The fourth electron miniband of an InGaAs-based superlattice with ten layers in 29.9 nm

At zero in-plane momentum, an electron's envelope u(z) has H = −(d/dz) p (d/dz) + V, with p = (38.1/m) meV nm² for a relative mass m. These model layers repeat without end:

layer | material | d (nm) | V (meV) | m
1 | In0.52Al0.48As | 2.5 | 520 | 0.075
2 | In0.53Ga0.47As | 5 | 0 | 0.043
3 | In0.52Al0.48As | 1.2 | 520 | 0.075
4 | In0.53Ga0.47As | 3 | 0 | 0.043
5 | In0.52Al0.48As | 1.5 | 520 | 0.075
6 | In0.53Ga0.47As | 3.5 | 0 | 0.043
7 | In0.52Al0.48As | 1.2 | 520 | 0.075
8 | In0.53Ga0.47As | 5 | 0 | 0.043
9 | In0.52Al0.48As | 2 | 520 | 0.075
10 | In0.53Ga0.47As | 5 | 0 | 0.043

Enclose miniband 4 for all Bloch vectors, in meV.

All bounds are rounded outwards (lower ones down, upper ones up). Widths, gaps and percentages come from the printed bounds.

A free (Neumann) cut lets u jump, so it can only lower the levels. A hard (Dirichlet) one forces u = 0, and can only raise them. Neither leaves any dependence on the Bloch vector. Cutting all ten interfaces leaves boxes with levels V + p(jπ/d)², from j = 0 if free and j = 1 if hard. Here p ≈ 508, 886, 508, 886, 508, 886, 508, 886, 508, 886 and pπ²/d² ≈ 802, 350, 3482, 972, 2228, 714, 3482, 350, 1253, 350. Rounded outwards, the free levels start 0, 0, 0, 0, 0 and the hard ones 350, 350, 350, 714, 972.

Cutting through the middles of layers 1, 3, 5, 7 and 9 leaves five wells.

between layers | lowest free levels ≥ | lowest hard levels ≤
1 and 3 | 92.1, 417.0 | 162.6, 675.8
3 and 5 | 136.2 | 357.8
5 and 7 | 118.4, 626.4 | 293.5, 1249.9
7 and 9 | 88.5, 412.2 | 169.1, 703.1
9 and 1 | 104.1, 424.7 | 147.3, 616.9

Sorted, these put miniband 4 in [118.4, 293.5] and miniband 5 above 136.2, which doesn't separate them.

Each level is certified by a count. A layer's solution with end values u and w gives ⟨H − E⟩ = a(u² + w²) − 2buw, where q = √(|E − V|/p), a = pq cot qd and b = pq/sin qd (hyperbolic if E < V). Adding these forms gives an exact Schur complement, a cyclic matrix in which neighbouring interfaces couple by −b (the last by +b if u is antiperiodic). So the levels below E number Σ ⌊qd/π⌋, over layers with E > V, plus that matrix's negative pivots (Wittrick–Williams).

By Floquet theory the bottom of miniband 4 is the fourth antiperiodic level. At E = 181.5, with p and q unrounded in the later columns:

layer | E − V | q | qd | a | b
1 | −338.5 | 0.8163 | 2.041 | 428.920 | 109.611
2 | 181.5 | 0.4526 | 2.263 | −332.449 | 520.903
3 | −338.5 | 0.8163 | 0.980 | 550.794 | 362.514
4 | 181.5 | 0.4526 | 1.358 | 86.737 | 410.294
5 | −338.5 | 0.8163 | 1.224 | 493.101 | 266.816
6 | 181.5 | 0.4526 | 1.584 | −5.329 | 401.056
7 | −338.5 | 0.8163 | 0.980 | 550.794 | 362.514
8 | 181.5 | 0.4526 | 2.263 | −332.449 | 520.903
9 | −338.5 | 0.8163 | 1.633 | 447.609 | 168.510
10 | 181.5 | 0.4526 | 2.263 | −332.449 | 520.903

From the interface before layer 1, the diagonal is 96.471, 96.471, 218.345, 637.531, 579.838, 487.772, 545.465, 218.345, 115.160, 115.160 and the corner entry 520.903. These rounded entries have pivots 96.5, −28.1, 9885, 624, 310, 258, −77.4, 1917, −26.4, 83.4, of the same signs as the exact ones, so the count is 0 + 3 = 3 and the bottom is above 181.5.

The top of miniband 4 is the fourth periodic level. At E = 184.2:

layer | E − V | q | qd | a | b
1 | −335.8 | 0.8130 | 2.033 | 427.44 | 110.10
2 | 184.2 | 0.4559 | 2.280 | −346.51 | 532.24
3 | −335.8 | 0.8130 | 0.976 | 549.84 | 362.95
4 | 184.2 | 0.4559 | 1.368 | 83.13 | 412.46
5 | −335.8 | 0.8130 | 1.220 | 491.97 | 267.30
6 | 184.2 | 0.4559 | 1.596 | −10.11 | 404.12
7 | −335.8 | 0.8130 | 0.976 | 549.84 | 362.95
8 | 184.2 | 0.4559 | 2.280 | −346.51 | 532.24
9 | −335.8 | 0.8130 | 1.626 | 446.27 | 169.02
10 | 184.2 | 0.4559 | 2.280 | −346.51 | 532.24

From the interface before layer 1, the diagonal is 80.93, 80.93, 203.33, 632.97, 575.10, 481.86, 539.73, 203.33, 99.76, 99.76 and the corner entry −532.24. These rounded entries have pivots 80.9, −68.9, 4318, 602, 293, 238, −147, 1099, −158, −96.4, of the same signs as the exact ones, so the count is 0 + 4 = 4 and the top is below 184.2.

Bisecting on the same count gives the levels for each choice of cut:

cut at | bottom ≥ | top ≤ | excess over the last row's width | time
every interface | 0 | 714 | 2.7×10⁴% | –
every barrier | 118.4 | 293.5 | 6635% | 0.9 s
middle of layer 1 only | 181.02 | 184.44 | 32% | 0.1 s on average
middle of layer 2 only | 138 | 244 | 3977% | –
middle of layer 3 only | 153.9 | 187.9 | 1208% | –
middle of layer 4 only | 165.6 | 202.2 | 1308% | –
middle of layer 5 only | 175.3 | 237.1 | 2277% | –
middle of layer 6 only | 160.0 | 227.8 | 2508% | –
middle of layer 7 only | 140.1 | 194.2 | 1981% | –
middle of layer 8 only | 144 | 251 | 4015% | –
middle of layer 9 only | 177.98 | 186.70 | 235% | –
middle of layer 10 only | 134 | 257 | 4631% | –
no cut | 181.51 | 184.11 | – | 0.1 s

The free cut in layer 7 loses about 41 at the bottom. Adding γu² just after it and subtracting γu² just before it changes nothing in the uncut crystal, but makes the bound 173.88 at γ = −610, 181.49 at γ = −1200 and 168.75 at γ = −2400 meV nm. These γ are chosen from the uncut crystal's edge state, as about half, once and twice its p(du/dz)/u ≈ −1219 there.

With no cut, the bottom is also at most 181.52 and the top at least 184.10, so the width lies in [2.58, 2.60]. Miniband 3 ends in [133.90, 133.91], so the gap below lies in [47.60, 47.62]. Miniband 5 starts in [256.98, 256.99], so the gap above lies in [72.87, 72.89].